Ten spin-½ bosons on Haldane's sphere at 2l = 8 with Coulomb repulsion, total spin 0

N = 10 spin-½ bosons share the 9 orbitals of one Landau level on a sphere, a finite shell with l = 4. That is the value 2l = N − 2 of the Moore–Read ν = 1 state. With n_m the number of pairs of angular momentum 2l − m (spin triplets for even m, singlets otherwise), and Haldane's pseudopotentials V_m as coefficients,
H = 0.9872 n₀ + 0.5085 n₁ + 0.3937 n₂ + 0.3394 n₃ + 0.308 n₄ + 0.2883 n₅ + 0.2757 n₆ + 0.2682 n₇ + 0.2647 n₈.
These are the rounded values for 1/r (in units of e²/εℓ) in the n = 0 Landau level, with r the chord in magnetic lengths ℓ and radius √4. There is no neutralizing background. Bound the lowest energy E with total spin S = 0.

Bounds are rounded outwards (lower ones down, upper ones up), and the certificate's constant down. Gaps come from the printed numbers, and the shares of the excess are rounded to sum to 100%.

The 9 numbers n_m ≥ 0 sum to 45, of which S(S + 1)/2 + 3N(N − 2)/8 = 30 are triplets. Spread evenly over the pair states they give 23.45, the mean energy of all 169,884 states with S = S_z = 0. The best S = 0 vector in 67,095 occupation states (18 s) gives E ≤ 19.36. Gaps to the upper bound are given as shares of the 4.09 gained below that mean.

Minimizing ⟨H⟩ over mean n_m, under conditions that every state obeys, bounds E from below. The rank-k density multipole has the square G_k = 10 + 2 Σ R_k(m) n_m ≥ 0, where the 6j symbol in R_k(m) = 9(−1)^m{4 4 8−m; 4 4 k} makes it a polynomial in x = (8 − m)(9 − m)/40 − 1: R₁ = x, R₂ = (120 x² + 3 x − 40)/77. The spin density gives G′_k = 30 + 2 (Σ_triplet − 3 Σ_singlet) R_k n_m ≥ 0.
With G₁ alone, the minimum 16.47 has n₂ = 25, n₃ = 15 and n₄ = 5, where R₁ ≈ 0.050, −0.250, −0.500 and G₁ = 0.
With G₁ and G₂ alone, the minimum 17.56 has n₁ = 850/81, n₂ = 215/9, n₇ = 365/81 and n₈ = 55/9, where R₂ ≈ −0.255, −0.514, 0.850, 1.000 and G₁ = G₂ = 0.
With G₁, …, G₃ alone, the minimum 18.30 has n₀ ≈ 1.34, n₁ = 15, n₂ = 910/99, n₄ ≈ 11.49 and n₆ = 790/99, where R₃ ≈ 0.255, −0.509, −0.155, 0.474, −0.217 and G₁ = G₂ = G₃ = 0.
With G₁, …, G₄ alone, the minimum 18.33 has n₀ ≈ 1.41, n₁ = 15, n₂ ≈ 8.65, n₄ ≈ 13.17, n₆ ≈ 5.29 and n₈ = 40/27, where R₄ ≈ 0.098, −0.392, 0.360, −0.233, −0.149, 1.000 and G₁ = G₂ = G₃ = G₄ = 0.
Each row gives the bound, and the multipole that its minimum violates most (relative to its constant term), both from unrounded n_m.
conditions | E ≥ | gap | worst multipole | time
G_k, k ≤ 1 | 16.47 | 71% | G₂ = −30 | <1 ms
G_k, k ≤ 2 | 17.56 | 44% | G₃ = −27 | <1 ms
G_k, k ≤ 3 | 18.30 | 26% | G′₁ = −28 | <1 ms
G_k, k ≤ 4 | 18.33 | 25% | G′₁ = −28 | <1 ms
all G_k, G′_k | 18.48 | 22% | all ≥ 0 | 3 ms
Onsager's choice, subtracting the potential's own multipole expansion, gives 18.25 (gap 27%).

A rounded certificate for the full linear program subtracts
0.201 G₁ + 0.12 G₂ + 0.044 G₃ + 0.006 G′₁ + 0.041 (triplets − 30)
from H, leaving the constant −2.6000 and pair energies ≥ 0.4679. So E ≥ 45·0.4679 − 2.6000 ≥ 18.45. The best trial state's excess of 0.91 over that sits, by unrounded values, in G₂ (32%), G₃ (26%), G′₁ (14%), G₁ (13%) and n₃ (9%), with the other 6% in smaller terms. The unrounded certificate, which isn't printed, proves the stronger 18.48.

In all, 18.48 ≤ E ≤ 19.36, with the lower bound from the unrounded certificate.

The mean n_m at each optimum, and the structure factor from all the unrounded n_m (uncertified):
m | x | spread evenly | linear program | best trial
0 | 0.80 | 11.33 | 2.07 | 4.20
1 | 0.40 | 6.25 | 11.82 | 9.06
2 | 0.05 | 8.67 | 13.43 | 11.84
3 | −0.25 | 4.58 | 0 | 2.17
4 | −0.50 | 6.00 | 7.12 | 9.32
5 | −0.70 | 2.92 | 3.18 | 2.24
6 | −0.85 | 3.33 | 7.37 | 3.91
7 | −0.95 | 1.25 | 0 | 1.53
8 | −1.00 | 0.67 | 0 | 0.73
G_k/10 for k = 1, …, 8, linear program: 0, 0, 0, 0.23, 2.14, 1.30, 1.73, 1.74.
Best trial: 0.06, 0.24, 0.53, 0.89, 1.28, 1.69, 1.71, 1.37.

The same conditions, spin by spin:
S | E ≥ | E ≤
0 | 18.48 | 19.36
1 | 18.52 | 19.28
2 | 18.60 | 19.45
3 | 18.73 | 19.44
4 | 18.92 | 19.81
5 | 19.23 | 19.85
No spin is excluded for the ground state. A Zeeman term −B S_z forces S = 5 when B > 0.93.